The ground-state spin of Mn₇Fe as a cubane with a dangling site on each vertex

Sites 1, 3…8 are Mn²⁺ (s = 5/2); site 2 is Fe³⁺ (s = 5/2). H = Σ J Sᵢ·Sⱼ over 10 bonds (model values, cm⁻¹):
J = 10 on 1–2, 2–3, 2–4, 2–6
J = 2 on 1–3, 1–4, 3–4
J = 1 on 1–5, 3–7, 4–8
Without diagonalizing, which total spin from 0 to 20 has the least energy E(S)? M is the total Sᶻ.

Bounds are rounded outwards (lower ones down, upper ones up) unless marked “about”. Differences and the percentage come from the printed bounds.

Lieb–Mattis fails on the loop 1–2–3–1, with its 3 antiferromagnetic bonds. A best collinear state turns 2, 5, 7, 8 down and frustrates 1–3, 1–4, 3–4, for an energy −306.25 + 2×37.5 = −231.25 and |M| = 0.

S(A) sums the spins on the sites A, and a ⊗ b → c gives the sizes of two spins and of their sum. In a coupled state Sᵢ acts as gᵢS(A) (projection theorem), with g = 1 at first. Joining A to B adds the energy K times the product S(A)·S(B), where K = Σ J gᵢgⱼ over the bonds between them:
  Align S(1,3,4,6) to 10: g = 1/4, inner bonds 3×2×6.25 = 37.5.
  Align S(2,5,7,8) to 10: g = 1/4.
  S(1,3,4,6) with S(2,5,7,8), 10 ⊗ 10 → 0: product (0 − 110 − 110)/2 = −110, K = 4×10×(1/4)×(1/4) + 3×1×(1/4)×(1/4) = 2.6875, energy −295.625.
So min E ≤ 37.5 − 295.625 = −258.125, with S = 0. A matrix-product state certifies E(0) ≤ −259.08. Any sector with a lower bound above that is out.

Split H − 10M into solvable pieces, whose minima add up to a lower bound. M′ is a piece's own M:
  S₁·S₅ − 4M′ is least at 5/2 ⊗ 5/2 → 3: −2.75 − 4×3 = −14.75; likewise S₃·S₇ and S₄·S₈
  2 S₂·S₆ − 4M′ is least at 5/2 ⊗ 5/2 → 1: 2×(−7.75) − 4×1 = −19.5
  8 S₂·S(1,3,4,6) is least at 5/2 ⊗ 10 → 15/2: 8×(−27.5) = −220
  S(1,2,3,4)² − 6M′ is least at spin 2: 6 − 6×2 = −6
Bonds in several pieces get their full J: 8 + 2 = 10 on 1–2, 2–6 (and bonds equivalent by symmetry). The pieces' fields total 6 + 4 = 10 on 1, 2, 3, 4; 4 on 5, 6, 7, 8. The field missing on single spins costs at most 4×6×(5/2) = 60. Subtract the squares' s(s+1) terms, 35. The sum is −3×14.75 − 19.5 − 220 − 6 − 60 − 35 = −384.75, so at M = S, E(S) ≥ −384.75 + 10S. That reaches −259.08 at S ≈ 12.57, and excludes S ≥ 13.

A moment bound minimizes ⟨H⟩ requiring only ⟨O†O⟩ ≥ 0 for spin polynomials O of a given degree (at degree 3, scalars and vectors on connected sites), and that S² acts as S(S+1) in the moments used. Optimality adds two facts about a sector's lowest state: ⟨[H, Sᵢ·Sⱼ×Sₖ]⟩ = 0, and ⟨[O, [H, O]]⟩ ≥ 0 for O = Σ c Sᵢ·Sⱼ. Certified bounds on E(S) (costs are for S = 0), with a dash where one wasn't run:
S | multiplets | degree 1 (9 moments, <0.1 s) ≥ | degree 2 (100, 0.1 s) ≥ | + optimality (100, 0.2 s) ≥ | + degree 3 (282, 0.5 s) ≥ | trial ≤
0 | 2666 | −323.76 | −259.20 | −259.15 | −259.09 | −259.08
1 | 7700 | −323.43 | −258.91 | −258.87 | −258.77 | −258.75
2 | 11,900 | −322.79 | −258.27 | – | – | –
3 | 14,875 | −321.82 | −257.31 | – | – | –
4 | 16,429 | −320.52 | −256.02 | – | – | –
5 | 16,576 | −318.90 | −254.41 | – | – | –
6 | 15,520 | −316.95 | −252.46 | – | – | –
7 | 13,600 | −314.67 | −250.18 | – | – | –
8 | 11,200 | −312.05 | −247.56 | – | – | –
9 | 8680 | −309.09 | −244.60 | – | – | –
10 | 6328 | −305.80 | −241.29 | – | – | –
11 | 4333 | −302.16 | −237.62 | – | – | –
12 | 2779 | −298.17 | −233.60 | – | – | –
The spins not listed are already excluded.

Degree 1 removes none; degree 2 removes S = 1 to 12. E(0) is enclosed to 0.01 cm⁻¹ (0.0039% of 259.08). So the ground state has S = 0, as the collinear state suggests. The lowest level of another spin lies between −258.77 + 259.08 = 0.31 and −258.75 + 259.09 = 0.34 cm⁻¹ higher. In H − hM, no higher spin crosses before h = 0.31 cm⁻¹, about 0.33 T at g = 2 (0.9337 cm⁻¹ per tesla).

Uncertified, symmetrized ⟨Sᵢ·Sⱼ⟩ at S = 0 in the last relaxation (trial state in brackets), for one bond of each symmetry class: −6.81 (−6.81) on 1–2, 6.08 (6.08) on 1–3, −7.42 (−7.42) on 1–5, −6.91 (−6.91) on 2–6.